Finite-size gap criteria for a 4-state chain with a matrix-product ground state

On an infinite chain with the states |0⟩, |1⟩, |2⟩, |3⟩, Ω has amplitudes ⋯A(s₁)A(s₂)⋯, where
A(0) = [[2,1], [1,−1]]
A(1) = [[1,1], [1,1]]
A(2) = [[2,3], [2,−2]]
A(3) = [[0,1], [−2,−3]]
In H = Σhᵢ, each h projects 2 adjacent sites on the kernel of their density matrix in Ω. Bound the bulk gap Δ.

All bounds are rounded outwards (lower ones down, upper ones up). The percentage width comes from the printed bounds, as does the percentage after “at least”, which is rounded down.

The entries of A(s₁)A(s₂) give the 2-site states that occur in Ω:
(1,1): 5|00⟩ + 3|01⟩ + 6|02⟩ − 2|03⟩ + 3|10⟩ + 2|11⟩ + 4|12⟩ − 2|13⟩ + 7|20⟩ + 5|21⟩ + 10|22⟩ − 6|23⟩ + |30⟩ + |31⟩ + 2|32⟩ − 2|33⟩
(1,2): |00⟩ + 3|01⟩ + 4|02⟩ − |03⟩ + 2|11⟩ + |12⟩ − 2|13⟩ − |20⟩ + 5|21⟩ − 7|23⟩ − |30⟩ + |31⟩ − 2|32⟩ − 3|33⟩
(2,1): |00⟩ + 2|03⟩ + 3|10⟩ + 2|11⟩ + 4|12⟩ − 2|13⟩ + 2|20⟩ + 4|23⟩ − 7|30⟩ − 5|31⟩ − 10|32⟩ + 6|33⟩
(2,2): 2|00⟩ + 5|02⟩ + 4|03⟩ + 2|11⟩ + |12⟩ − 2|13⟩ + 4|20⟩ + 10|22⟩ + 8|23⟩ + |30⟩ − 5|31⟩ + 7|33⟩
They span 4 of 16 dimensions. Products of length 1 span all 2×2 matrices and 2 sites have exactly 4 zero-energy states. So on any longer stretch those differ only by their end indices, and Ω is the infinite chain's only one. The range of h is the orthogonal complement, spanned by these vectors:
|11⟩ + |13⟩
|01⟩ + |20⟩ − |22⟩ + |30⟩ − |31⟩
2|00⟩ − |01⟩ − |20⟩
|01⟩ − |10⟩ − |11⟩ − |12⟩ + |20⟩ − |30⟩
|00⟩ + |12⟩ + |13⟩ − |20⟩ + |21⟩ + |23⟩ + |31⟩
|01⟩ + |02⟩ − |21⟩ + |23⟩ − |30⟩ + |31⟩ − |33⟩
2|03⟩ + |12⟩ + |13⟩ − |33⟩
|00⟩ + |11⟩ − |12⟩ + |20⟩ + |21⟩ − |22⟩ + |23⟩ + |31⟩
|01⟩ − |02⟩ + |03⟩ + |21⟩ − |30⟩ + |31⟩ + |32⟩ + |33⟩
|01⟩ + |10⟩ − |11⟩ − |12⟩ + |13⟩ − |20⟩ + |22⟩ − |30⟩
|00⟩ − |01⟩ + |02⟩ − |03⟩ + |21⟩ − |22⟩ + |23⟩ − |30⟩ + |32⟩
|02⟩ + |03⟩ + |10⟩ − |11⟩ − |12⟩ + |13⟩ + |20⟩ + |21⟩ − |22⟩ + |31⟩ + |33⟩

H² is H plus anticommutators, and only those of overlapping terms can be negative. Projectors obey {h₁,h₂} ≥ −c(h₁ + h₂), where c² is the largest eigenvalue x < 1 of h₁h₂. Its distinct blocks with such an x above 0:
On the 64 states connected to |000⟩ h₁ and h₂ have ranks 48 and 48; x = 0.874
So c ≤ 0.935: H² ≥ (1 − 2c)H has coefficient −0.87 and fails.

Finite-size criteria. Let εₘ be the least nonzero level of m consecutive terms. Here ε₄ ≥ 0.0540, so for weights wⱼ the translates of (Σwⱼhⱼ)² sum to at least ε₄(Σwⱼ)²H/4, by Cauchy–Schwarz. That sum counts the products of terms n apart with weight qₙ = Σwⱼwⱼ₊ₙ. Compared with q₁H², it lacks only products of commuting terms, which are ≥ 0, and h² = h bounds its excess.
Knabe's flat weights: w = (1, 1, 1, 1), q = (4, 3, 2, 1), so 3H² + H ≥ (4²/4)·0.0540H, which is empty unless ε₄ > 1/4.
Gosset and Mozgunov's j(m + 1 − j): w = (2, 3, 3, 2), q = (26, 21, 12, 4), so 21H² + 5H ≥ (10²/4)·0.0540H, which is empty unless ε₄ > 1/5.

The transfer map E(X) = ΣA(s)XA(s)ᵀ is [[9,9,9,12], [7,−5,6,−9], [7,6,−5,−9], [10,2,2,15]] on X₁₁,X₁₂,X₂₁,X₂₂. From (x + 11)(x − 21)(x² − 4x − 135) = 0 its top eigenvalue is λ = 21, with left eigenvector L = [[2,1], [1,1]] and right R = [[13,−4], [−4,19]]. The next in modulus is 13.8, so the correlation length is 2.38.

One site has density matrix [[172,87,221,−43], [87,120,165,−81], [221,165,370,−53], [−43,−81,−53,115]]/777. A single mode Σₓe^(ikx)(Oₓ − ⟨O⟩)Ω is orthogonal to Ω, so Δ is at most its energy f/S, where f and S are the Fourier sums over all x of ⟨O₀†HOₓ⟩ and of the connected Cₓ = ⟨O₀†Oₓ⟩. Cₓ and S come from unrounded values. The 9 best distinct bounds from the |s⟩⟨t|, with k the best multiple of π/2 or π/3 for each O:
O | ⟨O⟩ | C₀, C₁, C₂ | f | k | S | Δ ≤
|0⟩⟨0| | 172/777 | 0.172, −1/28749, −0.000595 | 0.2314 + 0.07096 cos k | π | 0.1711 | 0.938
|0⟩⟨1| | 29/259 | 0.142, 0.00236, 0.0115 | 0.1780 + 0.01464 cos k | π | 0.1642 | 0.995
|0⟩⟨2| | 221/777 | 0.395, −0.00729, 0.00823 | 0.5561 + 0.1101 cos k | π | 0.4375 | 1.02
|2⟩⟨1| | 55/259 | 0.109, 0.00179, 0.0199 | 0.121 − 0.00538 cos k | 0 | 0.192 | 0.603
|2⟩⟨3| | −53/777 | 0.143, 0.0140, 0.0326 | 0.1103 + 0.006967 cos k | 0 | 0.3152 | 0.373
|3⟩⟨0| | −43/777 | 0.218, 0.000676, 0.0117 | 0.226 + 0.00179 cos k | 0 | 0.266 | 0.857
|3⟩⟨1| | −27/259 | 0.144, 0.00972, −0.00526 | 0.1462 + 0.05646 cos k | 2π/3 | 0.1436 | 0.822
|3⟩⟨2| | −53/777 | 0.472, 0.0140, 0.0326 | 0.453 + 0.0478 cos k | 0 | 0.643 | 0.779
|3⟩⟨3| | 115/777 | 0.126, 0.0124, −0.00229 | 0.1162 − 0.004181 cos k | 0 | 0.1568 | 0.715
Optimizing a plane wave of one tensor B that replaces the A's on 1, 2, 3, 4 sites (12, 48, 192, 768 parameters, 3 s) gives Δ ≤ 0.0515, 0.0503, 0.0499, 0.0497 at k = 0.

The lower bounds from each length follow, but no length makes a finite-size criterion positive. A semidefinite program also finds a γ for which H² − γH splits into positive m-term pieces and positive distant products, so Δ ≥ γ.
m | largest matrix | εₘ ≥ | unknowns in the program | γ | seconds
2 | 64 | 0.0653 | 78 | fails (≈ −0.070) | 0.05
3 | 256 | 0.0695 | 1830 | 0.0344 | 4
4 | 1024 | 0.0540 | – | not run | 1

So 0.0344 ≤ Δ ≤ 0.0497, a width of 31% of the upper bound. The level ε₄ exceeds Δ by at least 8.6%.

Multiplying A(2) by t and rebuilding h gives these brackets, from γ on 3 terms and B on 3 sites:
t | correlation length | Δ
1/3 | 1.32 | 0.131 to 0.136
1/2 | 1.45 | 0.109 to 0.119
1 | 2.38 | 0.0344 to 0.0499
2 | 6.36 | 0 to 0.00732
3 | 13.0 | 0 to 0.00150